A quantum dot of six unit cubes in two layers

Layer 1:
· A ·
B C D
· E ·

Layer 2:
· · ·
· F ·
· · ·

Layers are stacked along z, with x to the right and y up the page. Bound the lowest eigenvalue λ of the continuum −∇² in the union of A to F, with ψ = 0 on its surface. Then bound the probabilities of some well-occupied cubes.

Bounds, including those on probabilities, are rounded outwards (lower ones down, upper ones up). Gaps and the probabilities' ranges come from the printed bounds.

Enlarging the dot lowers λ, so the enclosing 3×3×2 box gives λ ≥ π²(1/9 + 1/9 + 1/4) ≥ 4.660. The ball of the same volume 6, with a radius just under 1.1273, lies lower too (Faber–Krahn), so λ ≥ π²/1.1273² ≥ 7.766. Along a wall-to-wall chord of length ℓ, the kinetic energy is at least π²/ℓ² per unit probability. Summed over the axis-parallel chords through a point, 1/ℓ² is 1/9 + 1/9 + 1/4 = 17/36 in C; 1/9 + 1 + 1 = 19/9 in A, B, D and E; 1/4 + 1 + 1 = 9/4 in F. So λ ≥ 17π²/36 ≥ 4.660.

A plane section, which costs at least its own lowest level (certified separately), can replace two of the chords. Each cube then pays for its section and for the chord normal to it.

normal | sections and their lower bounds | a cheapest cube | λ ≥
x | ACEF 8.10; B, D 19.73 | C: 8.10 + π²/9 | 9.19
y | BCDF 8.10; A, E 19.73 | C: 8.10 + π²/9 | 9.19
z | ABCDE 6.55; F 19.73 | C: 6.55 + π²/4 | 9.01

The inscribed 1×3×1 box ACE gives λ ≤ 19π²/9 ≤ 20.84. A better trial state mixes the normalized ground states of three boxes, each extended by zero: u₁ on ACE (1×3×1, level 20.84), u₂ on BCD (3×1×1, level 20.84) and u₃ on CF (1×1×2, level 22.21). Where they overlap, (∫uᵢuⱼ, ∫∇uᵢ·∇uⱼ) is (0.512, 6.19) for u₁u₂; (0.429, 5.78) for u₁u₃ and u₂u₃. These are rounded to the safe side, and ψ = 5u₁ + 5u₂ + 3u₃ has ∫ψ² ≥ 110.34 and ∫|∇ψ|² ≤ 1898.19, so λ ≤ 17.21.

Hersch's method gives each shared face its own number p, and adds p∫ψ² over that face to the energy on one side and −p∫ψ² on the other, which changes nothing in total. Each cube then separates into intervals with these Robin coefficients at their ends (∞ at walls), and λ is at least the lowest cube's level. The table gives each interval's two coefficients and its ground state, with rounded constants and coordinates measured within the cube, and adds up the exact levels, each rounded down.

cube | x ends: ground state | y | z | level ≥
A | (∞, ∞): sin(πx) | (−2.6, ∞): sinh(2.57(1−y)) | (∞, ∞): sin(πz) | 9.86 − 6.61 + 9.86 = 13.11
B | (∞, −2.6): sinh(2.57x) | (∞, ∞): sin(πy) | (∞, ∞): sin(πz) | −6.61 + 9.86 + 9.86 = 13.11
C | (2.6, 2.6): cos(1.89x − 0.94) | (2.6, 2.6): cos(1.89y − 0.94) | (∞, 2.6): sin(2.40z) | 3.55 + 3.55 + 5.74 = 12.84
D | (−2.6, ∞): sinh(2.57(1−x)) | (∞, ∞): sin(πy) | (∞, ∞): sin(πz) | −6.61 + 9.86 + 9.86 = 13.11
E | (∞, ∞): sin(πx) | (∞, −2.6): sinh(2.57y) | (∞, ∞): sin(πz) | 9.86 − 6.61 + 9.86 = 13.11
F | (∞, ∞): sin(πx) | (∞, ∞): sin(πy) | (−2.6, ∞): sinh(2.57(1−z)) | 9.86 + 9.86 − 6.61 = 13.11

Hence λ ≥ 12.84, set by C, which beats the planes' 9.19. Subdividing tightens this. Each row below uses the optimal p on its grid for the lower bound, and Rayleigh–Ritz with piecewise triquadratic functions for the upper one. Graded parts grow as 1:3:5 from both ends.

parts per side | numbers p | functions | lower | upper | gap/upper | time
1 | 5 | 11 | 12.94 | 14.70 | 12% | 5 ms
2 equal | 92 | 207 | 13.06 | 14.43 | 9.5% | 20 ms
4 equal | 944 | 2303 | 13.54 | 14.25 | 5.0% | 0.1 s
4 graded | 944 | 2303 | 13.75 | 14.20 | 3.2% | 0.1 s
6 graded | 3420 | 8591 | 13.93 | 14.17 | 1.7% | 0.6 s

Add a potential ±v where the ground state has probability P. As a trial state it gives λ(±v) ≤ λ ± vP, so with λ ≤ 14.17, Hersch's lower bounds on λ(+v) and λ(−v) confine P.

place | v | λ(+v) ≥ | λ(−v) ≥ | proved range of P | best trial state
C | 5 | 17.09 | 10.02 | 58.4% to 83.0% | 72.2%
F | 5 | 14.06 | 13.21 | at most 19.2% | 7.4%
A | 5 | 13.95 | 13.37 | at most 16.0% | 5.1%